An angle-dependent inverse-square term in two dimensions

(a) In polar coordinates in two dimensions, let K = −∇² + 16r² + V(θ)/r² with V = 1 − (1/10) cos θ − (1/5) cos 2θ (ħ²/2m = 1). Decide whether K is bounded below, and if so enclose its lowest energy E₀.
(b) As in (a), with V = 1 − (1/10) cos θ − cos 2θ.
(c) As in (a), with V = 1 − (1/10) cos θ − 2 cos 2θ.

Bounds are rounded outwards (lower ones down, upper ones up). Gaps and percentages come from the rounded numbers as printed.

(a) Let Λ be the lowest level of the angular operator H = −d²/dθ² + V. The radial problem has Λ/r², so by Hardy's inequality K is bounded below if Λ > 0, and not if Λ < 0. The ground state of H has no node, so work among states even in θ. With c = cos θ ∈ [−1, 1], V = −2c²/5 − c/10 + 6/5.

For real W(θ), integrating ‖ψ′ + Wψ‖² by parts gives H = A†A + U, with A = d/dθ + W and U = V + W′ − W². As A†A ≥ 0, Λ ≥ inf U, and a number lies under U if the difference can be written with no negative term. With W = (bc + a) sin θ, U = b²c⁴ + 2abc³ + (a² − b² + 2b − 2/5)c² + (−2ab + a − 1/10)c − a² − b + 6/5, and inf U is largest near a = 0.112 and b = 0.189. For W = (3c/16 + 7/64) sin θ,
  W′ = 3c²/8 + 7c/64 − 3/16 and W² = −9c⁴/256 − 21c³/512 + 95c²/4096 + 21c/512 + 49/4096
  U = 9c⁴/256 + 21c³/512 − 987c²/20480 − 81c/2560 + 20491/20480
  U − 39/40 = (c − 2/3)²[(c + 1)(9c/256 + 27/512) + 13/20480] + (7c/15360 + 67/36864) ≥ 0
so Λ ≥ 39/40 = 0.975.

Take ψ = 1 + c/8 + c²/8, so that ψ′ = (−c/4 − 1/8) sin θ. Averaging over the normalized measure, ⟨cⁿ⁺²⟩/⟨cⁿ⟩ = (n + 1)/(n + 2) and odd moments vanish, so ⟨c²⟩ = 1/2, ⟨c⁴⟩ = 3/8 and ⟨c⁶⟩ = 5/16. Then
  norm = ⟨c⁴/64 + c³/32 + 17c²/64 + c/4 + 1⟩ = 3/512 + 17/128 + 1 = 583/512
  kinetic = ⟨−c⁴/16 − c³/16 + 3c²/64 + c/16 + 1/64⟩ = −3/128 + 3/128 + 1/64 = 1/64
  potential = ⟨−c⁶/160 − 9c⁵/640 − 29c⁴/320 − 57c³/640 − 17c²/160 + c/5 + 6/5⟩ = −1/512 − 87/2560 − 17/320 + 6/5 = 711/640
and Λ ≤ (1/64 + 711/640)/(583/512) = 2884/2915 < 0.9894.

So K is bounded below. Its Friedrichs extension has E₀ = 8(1 + √Λ), which increases with Λ: E₀ ≥ 8(1 + √(39/40)) = 8 + 2√390/5 > 15.8993 and E₀ ≤ 8(1 + √(2884/2915)) < 15.9574.

So 15.8993 ≤ E₀ ≤ 15.9574, a gap of 0.36% of E₀ itself. Numerically (uncertified) E₀ ≈ 15.95681. On the same scale the lower bound misses it by 0.36%, and the upper by 0.0037%.

(b) With c = cos θ ∈ [−1, 1], V = −2c² − c/10 + 2.

With W = ac sin θ, U = a²c⁴ + (−a² + 2a − 2)c² − c/10 + 2 − a, and inf U is largest near a = 0.883. For W = c sin θ,
  W′ = 2c² − 1 and W² = c² − c⁴
  U = c⁴ − c² − c/10 + 1
  U − 2/3 = c⁴ − c² − c/10 + 1/3 = (c² − 11/20)² + (1/10)(c − 1/2)² + 7/1200 ≥ 0
so Λ ≥ 2/3 > 0.666.

Take ψ = 1 + c/4 + c²/2, so that ψ′ = (−c − 1/4) sin θ. Averaging over the normalized measure, ⟨cⁿ⁺²⟩/⟨cⁿ⟩ = (n + 1)/(n + 2) and odd moments vanish, so ⟨c²⟩ = 1/2, ⟨c⁴⟩ = 3/8 and ⟨c⁶⟩ = 5/16. Then
  norm = ⟨c⁴/4 + c³/4 + 17c²/16 + c/2 + 1⟩ = 3/32 + 17/32 + 1 = 13/8
  kinetic = ⟨−c⁴ − c³/2 + 15c²/16 + c/2 + 1/16⟩ = −3/8 + 15/32 + 1/16 = 5/32
  potential = ⟨−c⁶/2 − 21c⁵/40 − 33c⁴/20 − 97c³/160 + 3c²/40 + 9c/10 + 2⟩ = −5/32 − 99/160 + 3/80 + 2 = 101/80
and Λ ≤ (5/32 + 101/80)/(13/8) = 227/260 < 0.874.

So K is bounded below. Its Friedrichs extension has E₀ = 8(1 + √Λ), which increases with Λ: E₀ ≥ 8(1 + √(2/3)) = 8 + 8√6/3 > 14.531 and E₀ ≤ 8(1 + √(227/260)) = 8 + 4√14755/65 < 15.476.

So 14.531 ≤ E₀ ≤ 15.476, a gap of 6.1% of E₀ itself. Numerically (uncertified) E₀ ≈ 15.4533. On the same scale the lower bound misses it by 6.0%, and the upper by 0.15%.

(c) With c = cos θ ∈ [−1, 1], V = −4c² − c/10 + 3.

With W = ac sin θ, U = a²c⁴ + (−a² + 2a − 4)c² − c/10 + 3 − a, and inf U is largest near a = 1.46. For W = (3c/2) sin θ,
  W′ = 3c² − 3/2 and W² = 9c²/4 − 9c⁴/4
  U = 9c⁴/4 − 13c²/4 − c/10 + 3/2
  U − 1/5 = 9c⁴/4 − 13c²/4 − c/10 + 13/10 = (9/4)(c² − 3/4)² + (1/8)(c − 2/5)² + 23/1600 ≥ 0
so Λ ≥ 1/5 = 0.2.

Take ψ = 1 + c/2 + 3c²/2, so that ψ′ = (−3c − 1/2) sin θ. Averaging over the normalized measure, ⟨cⁿ⁺²⟩/⟨cⁿ⟩ = (n + 1)/(n + 2) and odd moments vanish, so ⟨c²⟩ = 1/2, ⟨c⁴⟩ = 3/8 and ⟨c⁶⟩ = 5/16. Then
  norm = ⟨9c⁴/4 + 3c³/2 + 13c²/4 + c + 1⟩ = 27/32 + 13/8 + 1 = 111/32
  kinetic = ⟨−9c⁴ − 3c³ + 35c²/4 + 3c + 1/4⟩ = −27/8 + 35/8 + 1/4 = 5/4
  potential = ⟨−9c⁶ − 249c⁵/40 − 32c⁴/5 + 7c³/40 + 113c²/20 + 29c/10 + 3⟩ = −45/16 − 12/5 + 113/40 + 3 = 49/80
and Λ ≤ (5/4 + 49/80)/(111/32) = 298/555 < 0.537.

So K is bounded below. Its Friedrichs extension has E₀ = 8(1 + √Λ), which increases with Λ: E₀ ≥ 8(1 + √(1/5)) = 8 + 8√5/5 > 11.577 and E₀ ≤ 8(1 + √(298/555)) = 8 + 8√165390/555 < 13.863.

So 11.577 ≤ E₀ ≤ 13.863, a gap of 17% of E₀ itself. Numerically (uncertified) E₀ ≈ 13.7994. On the same scale the lower bound misses it by 16%, and the upper by 0.46%.